From DQG towards DQG+T1+T2, one inequality at a time: SiAs at 3 Å, (7e, 7o)

The bond is stretched from 2.07 to 3 Å. H is the Coulomb Hamiltonian of 7 electrons in the 7 natural orbitals of a ²B₁ CASSCF/cc-pVDZ solution, with 20 inner orbitals (11 a₁, 1 a₂, 4 b₁, 4 b₂) kept full. This finite model is defined by its integrals in double precision, and its lower bounds say nothing about the continuum.

Orbitals (C2v labels; main atomic weights):
1 (a₁): Si 3sσ
2 (a₁): σ; As 4p 52%, Si 3p 46%
3 (b₂): π; As 4p 54%, Si 3p 46%
4 (b₁): As 4pπ
5 (b₂): π*; Si 3p 54%, As 4p 46%
6 (a₁): σ*; Si 3p 53%, As 4p 42%
7 (b₁): Si 3pπ

The determinant Φ with occupations |2221000⟩ and unpaired spins up lies at −2522.9318 hartree. E is H's lowest doublet eigenvalue, in millihartree (mEh) from there, and −E will be called the correlation energy. Starting from the DQG lower bound, how much does each short violated inequality of type T1 or T2 buy?

Energy bounds are rounded outwards (lower ones down, upper ones up). The gaps and percentages that follow come from the printed numbers.

⟨H⟩ is linear in the one- and two-electron density matrices (the moments), so its minimum under conditions that every state obeys is a lower bound, here certified in interval arithmetic. The minimizing moments are called the optimum. With annihilators a, occupations n = a†a and their total N, ⟨B†B⟩ ≥ 0 for any linear combination B of monomials aa (D), a†a† (Q) or a†a (G). For aaa (T1) or a†aa (T2), the three-electron terms cancel in ⟨B†B + BB†⟩ ≥ 0. With S_z = S = 1/2, the sum rules are ⟨X(N↑ − 4)⟩ = ⟨X(N↓ − 3)⟩ = ⟨XS₊⟩ = 0 for X = 1 or a†a.

Full CI (196 ²B₁ functions) gives a state Ψ with the leading weights |2221000⟩ 0.589, |2201200⟩ 0.152, |2211100⟩ 0.121, |2111110⟩ 0.034, |2021020⟩ 0.024, |2121010⟩ 0.015 and occupations 1.954, 1.830, 1.470, 0.996, 0.531, 0.163, 0.055. With such a weight, Φ may lie well above the Hartree–Fock determinant, which would make relative gaps look smaller. Ψ proves E ≤ −126.149 and is numerically exact, so a lower bound's gap to that is its own slack. DQG gives E ≥ −140.52, a gap of 11% of the correlation energy, and DQG+T1+T2 gives E ≥ −127.370 (0.97%, in 4.5 s). Each step below finds a few monomials that expose a violation in the last optimum, imposes the condition on all their combinations (a small block of its matrix), and minimizes again. Progress is given as a share of the way from DQG to DQG+T1+T2. Moments are uncertified, and those of the DQG optimum include the occupations 1.914, 1.806, 1.481, 1.022, 0.496, 0.161, 0.119.

Step 1. The optimum violates T1 on orbitals 4 [As 4pπ] and 7 [Si 3pπ]. For B = a₇↑a₄↓a₄↑ (braces are anticommutators), {B†, B} = n₄↑n₄↓n₇↑ + (1−n₄↑)(1−n₄↓)(1−n₇↑) = 1 − n₄↑ − n₄↓ − n₇↑ + n₄↑n₄↓ + n₄↑n₇↑ + n₄↓n₇↑ has the mean 0.001 in Ψ, but −0.016 in that optimum. Then E ≥ −140.42, up by 0.10, and 0.8% of the way.

Step 2. The optimum violates T1 on orbitals 1 [Si 3sσ], 3 [π], 5 [π*] and 7 [Si 3pπ]. Take B₁ = a₇↑a₃↓a₁↑ and B₂ = a₇↓a₅↑a₁↑.
rounded mean of | Ψ | after step 1
{B₁†, B₁} = n₁↑n₃↓n₇↑ + (1−n₁↑)(1−n₃↓)(1−n₇↑) = 1 − n₁↑ − n₃↓ − n₇↑ + n₁↑n₃↓ + n₁↑n₇↑ + n₃↓n₇↑ | 0.008 | 0.032
{B₂†, B₂} = n₁↑n₅↑n₇↓ + (1−n₁↑)(1−n₅↑)(1−n₇↓) | 0.004 | 0.008
{B₁†, B₂} = [n₁↑ + (1−n₁↑)]a†₃↓a†₇↑a₇↓a₅↑ = a†₃↓a†₇↑a₇↓a₅↑ | 0.000 | 0.033
In the last column the cross term's size exceeds the Cauchy–Schwarz limit √(0.032×0.008) = 0.016. For B = B₁ − B₂, ⟨B†B + BB†⟩ = 0.032 + 0.008 − 2×0.033 = −0.026, against 0.012 in Ψ. Then E ≥ −140.31, up by 0.11, and 1.6% of the way.

Step 3. The optimum violates T1 on orbitals 1 [Si 3sσ], 2 [σ], 6 [σ*] and 7 [Si 3pπ]. Take B₁ = a₇↓a₇↑a₆↓ and B₂ = a₆↓a₂↓a₁↑.
rounded mean of | Ψ | after step 2
{B₁†, B₁} = n₆↓n₇↑n₇↓ + (1−n₆↓)(1−n₇↑)(1−n₇↓) = 1 − n₆↓ − n₇↑ − n₇↓ + n₆↓n₇↑ + n₆↓n₇↓ + n₇↑n₇↓ | 0.900 | 0.875
{B₂†, B₂} = n₁↑n₂↓n₆↓ + (1−n₁↑)(1−n₂↓)(1−n₆↓) | 0.015 | −0.003
{B₁†, B₂} = [n₆↓ + (1−n₆↓)]a†₇↑a†₇↓a₂↓a₁↑ = a†₇↑a†₇↓a₂↓a₁↑ | 0.066 | 0.082
The last column's −0.003 for B₂ is already impossible, and the cross term makes it worse. For B = B₁ − 7B₂, ⟨B†B + BB†⟩ = 0.875 − 49×0.003 − 14×0.082 = −0.420, against 0.711 in Ψ. Then E ≥ −140.20, up by 0.11, and 2.4% of the way.

Step 4. The optimum violates T1 on orbitals 1 [Si 3sσ], 6 [σ*] and 7 [Si 3pπ]. For B = a₇↓a₆↑a₁↓, {B†, B} = n₁↓n₆↑n₇↓ + (1−n₁↓)(1−n₆↑)(1−n₇↓) = 1 − n₁↓ − n₆↑ − n₇↓ + n₁↓n₆↑ + n₁↓n₇↓ + n₆↑n₇↓ has the mean 0.002 in Ψ, but −0.007 in that optimum. Then E ≥ −140.15, up by 0.05, and 2.8% of the way.

Step 5. The optimum violates T1 on orbitals 3 [π] and 5 [π*]. For B = a₅↑a₃↓a₃↑, {B†, B} = n₃↑n₃↓n₅↑ + (1−n₃↑)(1−n₃↓)(1−n₅↑) = 1 − n₃↑ − n₃↓ − n₅↑ + n₃↑n₃↓ + n₃↑n₅↑ + n₃↓n₅↑ has the mean 0.001 in Ψ, but −0.007 in that optimum. Then E ≥ −140.13, up by 0.02, and 3.0% of the way.

Step 6. The optimum violates T1 on orbitals 1 [Si 3sσ], 4 [As 4pπ] and 7 [Si 3pπ]. For B = a₇↓a₄↓a₁↓, {B†, B} = n₁↓n₄↓n₇↓ + (1−n₁↓)(1−n₄↓)(1−n₇↓) = 1 − n₁↓ − n₄↓ − n₇↓ + n₁↓n₄↓ + n₁↓n₇↓ + n₄↓n₇↓ has the mean 0.004 in Ψ, but −0.007 in that optimum. Then E ≥ −140.12, up by 0.01, and 3.0% of the way.

Step 7. The optimum violates T2 on orbitals 3 [π], 5 [π*] and 7 [Si 3pπ]. Take B₁ = a†₇↓a₇↑a₃↑ and B₂ = a†₇↓a₇↑a₅↑.
rounded mean of | Ψ | after step 6
{B₁†, B₁} = n₃↑n₇↑(1−n₇↓) + (1−n₃↑)(1−n₇↑)n₇↓ = n₇↓ + n₃↑n₇↑ − n₃↑n₇↓ − n₇↑n₇↓ | 0.003 | 0.020
{B₂†, B₂} = n₅↑n₇↑(1−n₇↓) + (1−n₅↑)(1−n₇↑)n₇↓ | 0.001 | −0.001
{B₁†, B₂} = [n₇↑(1−n₇↓) − (1−n₇↑)n₇↓]a†₃↑a₅↑ = (n₇↑ − n₇↓)a†₃↑a₅↑ | −0.001 | 0.014
The last column's −0.001 for B₂ is already impossible, and the cross term makes it worse. For B = B₁ − 2B₂, ⟨B†B + BB†⟩ = 0.020 − 4×0.001 − 4×0.014 = −0.040, against 0.011 in Ψ. Then E ≥ −140.09, up by 0.03, and 3.3% of the way.

Step 8. The optimum violates T2 on orbitals 2 [σ], 4 [As 4pπ] and 6 [σ*]. Take B₁ = a†₄↓a₆↑a₄↑ and B₂ = a†₆↓a₆↑a₂↑.
rounded mean of | Ψ | after step 7
{B₁†, B₁} = n₄↑(1−n₄↓)n₆↑ + (1−n₄↑)n₄↓(1−n₆↑) = n₄↓ − n₄↑n₄↓ + n₄↑n₆↑ − n₄↓n₆↑ | 0.150 | 0.164
{B₂†, B₂} = n₂↑n₆↑(1−n₆↓) + (1−n₂↑)(1−n₆↑)n₆↓ | 0.032 | 0.006
{B₁†, B₂} = −[n₆↑ + (1−n₆↑)]a†₄↑a†₆↓a₄↓a₂↑ = −a†₄↑a†₆↓a₄↓a₂↑ | 0.051 | 0.048
In the last column the cross term's size exceeds the Cauchy–Schwarz limit √(0.164×0.006) = 0.031. For B = B₁ − 3B₂, ⟨B†B + BB†⟩ = 0.164 + 9×0.006 − 6×0.048 = −0.070, against 0.132 in Ψ. Then E ≥ −140.05, up by 0.04, and 3.6% of the way.

Some later steps, taken in the same way:
step | type | the block's lowest eigenvalue | E ≥ | of the way | gap over −E
10 | T1 | −0.0075 | −139.97 | 4.2% | 11%
15 | T1 | −0.0061 | −139.71 | 6.2% | 11%
20 | T1 | −0.0092 | −139.42 | 8.4% | 11%
30 | T2 | −0.0045 | −139.18 | 10% | 10%
40 | T1 | −0.0061 | −139.00 | 12% | 10%

At step 10, withdrawing the block of step 1, 2, 3, 4, 5, 6, 7 or 8 would cost 0.07, 0.10, 0.15, 0.07, 0.04, 0.04, 0.02 or 0.06 mEh. After step 40, the whole matrices still have an eigenvalue of −0.027 in T1 and −0.035 in T2.